Density-matrix bounds for singlet diaminocarbene (H₂NCNH₂) as the C–N1 bond stretches, (8e, 8o)

The model geometry, chosen for the singlet, is planar C2v, with these bond lengths in Å: each C–N 1.34; N1–H1, N2–H3 1.02; N1–H2, N2–H4 1.01. Angles: N2–C–N1 113°, H1–N1–C 125°, H2–N1–C 119°. Dihedral: N2–C–N1–H1 0°. From there C–N1 is set to r = 1.1, 1.34, 1.6, 1.9, 2.3, 2.7 and 3.4 Å, the pieces moving rigidly. At each point H is the Coulomb Hamiltonian of 8 electrons in the 8 natural orbitals of a ¹A′ CASSCF/6-31G solution, with 8 inner orbitals (7 a′, 1 a″) kept full. This finite model is defined by its integrals in double precision, and its lower bounds say nothing about the continuum.

Orbitals at 1.34 Å (Cs labels; main atomic weights; outer means beyond the valence shells):
1 (a′): σ(C–N1); N1 2p 40%, C 2p 37%
2 (a′): σ(C–N2); C 2p 30%, N2 2s 28%, N2 2p 27%
3 (a′): σ(N2–H4); N2 2p 58%, H4 1s 28%
4 (a″): π(C–N2); N2 2p 85%, C 2p 12%
5 (a″): partly outer N2 p
6 (a′): σ*(N2–H4); H4 1s 59%, N2 2p 24%
7 (a′): σ*(C–N2); C 2p 32%, C 2s 23%, N2 2p 23%
8 (a′): σ*(C–N1); C 2p 48%, N1 2p 23%

E(r) is H's lowest singlet eigenvalue, in millihartree (mEh) from −148.986 hartree. The correlation energy will mean its depth below the restricted Hartree–Fock solution of H that is reached from Φ, the closed-shell determinant of these orbitals with most weight in that state. How do the lower bounds hold up along this path, and do MP2 or coupled cluster fall below them?

Energy bounds are rounded outwards (lower ones down, upper ones up), and MP2, CCSD and CCSD(T) energies towards E. The bounds' gaps, and the percentages that follow, come from the printed numbers.

⟨H⟩ is linear in the one- and two-electron density matrices (the moments), so its minimum under conditions that every state obeys is a lower bound, here certified in interval arithmetic. The minimizing moments are called the optimum. With annihilators a, occupations n = a†a and their total N, ⟨B†B⟩ ≥ 0 for any linear combination B of monomials aa (D), a†a† (Q) or a†a (G). For aaa (T1) or a†aa (T2), the three-electron terms cancel in ⟨B†B + BB†⟩ ≥ 0. The moments are spin-invariant, and obey the sum rules ⟨X(N − 8)⟩ = ⟨XS_z⟩ = 0 for X = 1 or a†a.

Full CI gives the trial state Ψ (¹A′), which is numerically exact, so the gaps below are the lower bounds' own slack.
r | natural occupations | weight of Φ | correlation energy | E ≤
1.1 Å | 2.00 1.98 1.98 1.98 0.02 0.02 0.02 0.00 | 0.97 | 79.9 | 17.298
1.34 Å | 1.99 1.98 1.98 1.98 0.02 0.02 0.02 0.01 | 0.96 | 89.4 | −89.403
1.6 Å | 1.98 1.98 1.97 1.97 0.03 0.03 0.02 0.02 | 0.95 | 101 | −65.456
1.9 Å | 1.98 1.98 1.97 1.93 0.07 0.03 0.02 0.02 | 0.93 | 116 | −11.795
2.3 Å | 1.98 1.98 1.96 1.80 0.20 0.04 0.02 0.02 | 0.86 | 143 | 44.187
2.7 Å | 1.98 1.98 1.96 1.56 0.44 0.04 0.02 0.02 | 0.75 | 181 | 74.266
3.4 Å | 1.98 1.98 1.96 1.21 0.79 0.03 0.02 0.02 | 0.58 | 247 | 88.175

Lower bounds, with each gap as a share of the correlation energy:
r | DQ | DQG | DQG+T1 | DQG+T1+T2
1.1 Å | −304 (402%) | 12.16 (6.4%) | 15.860 (1.8%) | 17.126 (0.22%)
1.34 Å | −457 (411%) | −95.49 (6.8%) | −91.123 (1.9%) | −89.615 (0.24%)
1.6 Å | −566 (496%) | −72.77 (7.2%) | −67.53 (2.1%) | −65.720 (0.26%)
1.9 Å | −686 (581%) | −20.19 (7.2%) | −14.19 (2.1%) | −12.111 (0.27%)
2.3 Å | −729 (541%) | 34.90 (6.5%) | 41.41 (1.9%) | 43.821 (0.26%)
2.7 Å | −711 (434%) | 64.68 (5.3%) | 71.30 (1.6%) | 73.889 (0.21%)
3.4 Å | −675 (309%) | 78.80 (3.8%) | 85.39 (1.1%) | 87.806 (0.15%)
mean seconds | 0.4 | 0.8 | 1.7 | 11

Next is the DQG optimum, uncertified. An eigenvalue is the least value of a condition's mean square over B with coefficients of norm 1 (– if above −10⁻⁵).
r | DQG gap | largest difference from Ψ's occupations | T1 eigenvalue | T2 eigenvalue | gap closed by T1
1.1 Å | 5.138 | 0.0023 | −0.0035 | −0.0045 | 72%
1.34 Å | 6.087 | 0.0029 | −0.0041 | −0.0055 | 72%
1.6 Å | 7.314 | 0.0040 | −0.0044 | −0.0080 | 72%
1.9 Å | 8.395 | 0.0052 | −0.0056 | −0.010 | 71%
2.3 Å | 9.287 | 0.0067 | −0.0077 | −0.012 | 70%
2.7 Å | 9.586 | 0.0075 | −0.0086 | −0.012 | 69%
3.4 Å | 9.375 | 0.0075 | −0.0080 | −0.012 | 70%

At 1.34 Å, Ψ has the leading weights |22220000⟩ 0.963, |22202000⟩ 0.0062, |22020200⟩ 0.0048 (digits are occupations of that point's natural orbitals, in order). The DQG optimum violates T2, for example on orbitals 2 [σ(C–N2)], 3 [σ(N2–H4)], 6 [σ*(N2–H4)] and 7 [σ*(C–N2)]. Take B₁ = a†₂↓a₇↑a₃↑, B₂ = a†₂↓a₆↑a₃↑ and B₃ = a†₃↓a₇↑a₃↑ (braces are anticommutators).
rounded mean of | Ψ | DQG
{B₁†, B₁} = (1−n₂↓)n₃↑n₇↑ + n₂↓(1−n₃↑)(1−n₇↑) = n₂↓ − n₂↓n₃↑ − n₂↓n₇↑ + n₃↑n₇↑ | 0.0096 | 0.0078
{B₂†, B₂} = (1−n₂↓)n₃↑n₆↑ + n₂↓(1−n₃↑)(1−n₆↑) | 0.0031 | 0.0023
{B₃†, B₃} = n₃↑(1−n₃↓)n₇↑ + (1−n₃↑)n₃↓(1−n₇↑) | 0.0041 | 0.0018
{B₁†, B₂} = [(1−n₂↓)n₃↑ − n₂↓(1−n₃↑)]a†₇↑a₆↑ = −(n₂↓ − n₃↑)a†₇↑a₆↑ | 0.0035 | 0.0042
{B₁†, B₃} = −[n₃↑n₇↑ − (1−n₃↑)(1−n₇↑)]a†₃↓a₂↓ = (1 − n₃↑ − n₇↑)a†₃↓a₂↓ | 0.0030 | 0.0025
{B₂†, B₃} = −[n₃↑ + (1−n₃↑)]a†₃↓a†₆↑a₇↑a₂↓ = −a†₃↓a†₆↑a₇↑a₂↓ | 0.0001 | −0.0011
For B = B₁ − B₂ − B₃, the last column gives ⟨B†B + BB†⟩ = 0.0078 + 0.0023 + 0.0018 − 2×0.0042 − 2×0.0025 − 2×0.0011 = −0.0037, against 0.0040 in Ψ. Alone, this 3×3 block gives E ≥ −95.42, closing 1.1% of the gap.

That optimum also violates T1, for example on orbitals 3 [σ(N2–H4)], 6 [σ*(N2–H4)] and 7 [σ*(C–N2)]. Take B₁ = a₆↓a₆↑a₃↑ and B₂ = a₇↑a₆↓a₃↑.
rounded mean of | Ψ | DQG
{B₁†, B₁} = n₃↑n₆↑n₆↓ + (1−n₃↑)(1−n₆↑)(1−n₆↓) = 1 − n₃↑ − n₆↑ − n₆↓ + n₃↑n₆↑ + n₃↑n₆↓ + n₆↑n₆↓ | 0.0042 | 0.0028
{B₂†, B₂} = n₃↑n₆↓n₇↑ + (1−n₃↑)(1−n₆↓)(1−n₇↑) | 0.0027 | 0.0009
{B₁†, B₂} = −[n₃↑n₆↓ − (1−n₃↑)(1−n₆↓)]a†₆↑a₇↑ = (1 − n₃↑ − n₆↓)a†₆↑a₇↑ | −0.0028 | −0.0027
In the last column the cross term's size exceeds the Cauchy–Schwarz limit √(0.0028×0.0009) = 0.0016. For B = B₁ + B₂, ⟨B†B + BB†⟩ = 0.0028 + 0.0009 − 2×0.0027 = −0.0017, against 0.0013 in Ψ. Alone, this 2×2 block gives E ≥ −95.44, closing 0.8% of the gap.

At 2.7 Å, where the DQG gap is largest in mEh, Ψ has the leading weights |22220000⟩ 0.749, |22202000⟩ 0.211, |22020200⟩ 0.0080. The DQG optimum violates T1, for example on orbitals 1, 2 [σ(C–N2, N2–H4)], 5 [σ*(C–N1)] and 7 [σ*(C–N2)]. Take B₁ = a₇↑a₅↓a₁↑ and B₂ = a₇↑a₅↓a₂↑.
rounded mean of | Ψ | DQG
{B₁†, B₁} = n₁↑n₅↓n₇↑ + (1−n₁↑)(1−n₅↓)(1−n₇↑) = 1 − n₁↑ − n₅↓ − n₇↑ + n₁↑n₅↓ + n₁↑n₇↑ + n₅↓n₇↑ | 0.0066 | 0.0039
{B₂†, B₂} = n₂↑n₅↓n₇↑ + (1−n₂↑)(1−n₅↓)(1−n₇↑) | 0.0048 | 0.0009
{B₁†, B₂} = [n₅↓n₇↑ − (1−n₅↓)(1−n₇↑)]a†₁↑a₂↑ = −(1 − n₅↓ − n₇↑)a†₁↑a₂↑ | −0.0045 | −0.0059
In the last column the cross term's size exceeds the Cauchy–Schwarz limit √(0.0039×0.0009) = 0.0019. For B = B₁ + B₂, ⟨B†B + BB†⟩ = 0.0039 + 0.0009 − 2×0.0059 = −0.0070, against 0.0024 in Ψ. Alone, this 2×2 block gives E ≥ 64.77, closing 0.9% of the gap.

That optimum also violates T2, for example on orbitals 1, 2 [σ(C–N2, N2–H4)], 4 [σ(C–N1)] and 7 [σ*(C–N2)]. Take B₁ = a†₄↓a₇↑a₁↑ and B₂ = a†₄↓a₇↑a₂↑.
rounded mean of | Ψ | DQG
{B₁†, B₁} = n₁↑(1−n₄↓)n₇↑ + (1−n₁↑)n₄↓(1−n₇↑) = n₄↓ − n₁↑n₄↓ + n₁↑n₇↑ − n₄↓n₇↑ | 0.0063 | 0.0043
{B₂†, B₂} = n₂↑(1−n₄↓)n₇↑ + (1−n₂↑)n₄↓(1−n₇↑) | 0.0045 | 0.0013
{B₁†, B₂} = [(1−n₄↓)n₇↑ − n₄↓(1−n₇↑)]a†₁↑a₂↑ = −(n₄↓ − n₇↑)a†₁↑a₂↑ | −0.0044 | −0.0060
In the last column the cross term's size exceeds the Cauchy–Schwarz limit √(0.0043×0.0013) = 0.0024. For B = B₁ + B₂, ⟨B†B + BB†⟩ = 0.0043 + 0.0013 − 2×0.0060 = −0.0064, against 0.0020 in Ψ. Alone, this 2×2 block gives E ≥ 64.75, closing 0.7% of the gap.

At 3.4 Å, Ψ has the leading weights |22220000⟩ 0.580, |22202000⟩ 0.381, |22020200⟩ 0.0059. The DQG optimum violates T1, for example on orbitals 3 [π(C–N2)], 4 [σ(C–N1)], 5 [σ*(C–N1)] and 6 [π*(C–N2)]. Take B₁ = a₅↑a₃↓a₃↑ and B₂ = a₆↑a₄↓a₃↑.
rounded mean of | Ψ | DQG
{B₁†, B₁} = n₃↑n₃↓n₅↑ + (1−n₃↑)(1−n₃↓)(1−n₅↑) = 1 − n₃↑ − n₃↓ − n₅↑ + n₃↑n₃↓ + n₃↑n₅↑ + n₃↓n₅↑ | 0.3934 | 0.3988
{B₂†, B₂} = n₃↑n₄↓n₆↑ + (1−n₃↑)(1−n₄↓)(1−n₆↑) | 0.0014 | −0.0008
{B₁†, B₂} = [n₃↑ + (1−n₃↑)]a†₃↓a†₅↑a₆↑a₄↓ = a†₃↓a†₅↑a₆↑a₄↓ | 0.0127 | 0.0280
The last column's −0.0008 for B₂ is already impossible, and the cross term makes it worse. For B = B₁ − 9B₂, ⟨B†B + BB†⟩ = 0.3988 − 81×0.0008 − 18×0.0280 = −0.1700, against 0.2782 in Ψ. Alone, this 2×2 block gives E ≥ 78.82, closing 0.2% of the gap.

MP2, CCSD (iterated from the CISD amplitudes) and CCSD(T) are floating-point values for the same H, on the restricted Hartree–Fock solution that Φ relaxes to. A value below a lower bound is marked with the first rung that shows it. Unmarked values lie above E.
r | HOMO–LUMO gap (hartree) | MP2 | CCSD | CCSD(T)
1.1 Å | 1.18 | 29.3 | 17.56 | 17.492
1.34 Å | 1.08 | −74.8 | −89.06 | −89.18
1.6 Å | 0.99 | −46.9 | −64.95 | −65.19
1.9 Å | 0.75 | 13.2 | −11.08 | −11.49
2.3 Å | 0.49 | 82.4 | 45.15 | 44.48
2.7 Å | 0.35 | 131.8 | 75.43 | 74.342
3.4 Å | 0.21 | 164.5 | 89.52 | 87.09 < DQG+T1+T2
CCSD(T) is below this H's exact energy at 3.4 Å, by at least 87.806 − 87.09 = 0.716 mEh (0.29% of the correlation energy).

One point's lower bound and another's upper bound enclose E(3.4 Å) − E(1.34 Å), which the trial energies put at 177.578.
conditions | at least | at most | width over that
DQG | 78.80 − (−89.403) = 168.203 | 88.175 − (−95.49) = 183.665 | 8.7%
DQG+T1 | 85.39 − (−89.403) = 174.793 | 88.175 − (−91.123) = 179.298 | 2.5%
DQG+T1+T2 | 87.806 − (−89.403) = 177.209 | 88.175 − (−89.615) = 177.79 | 0.33%
DQG proves that 1.34 Å is the lowest of these points in this orbital space, whereas DQ cannot rule out 1.1 Å, 1.6 Å, 1.9 Å, 2.3 Å, 2.7 Å or 3.4 Å.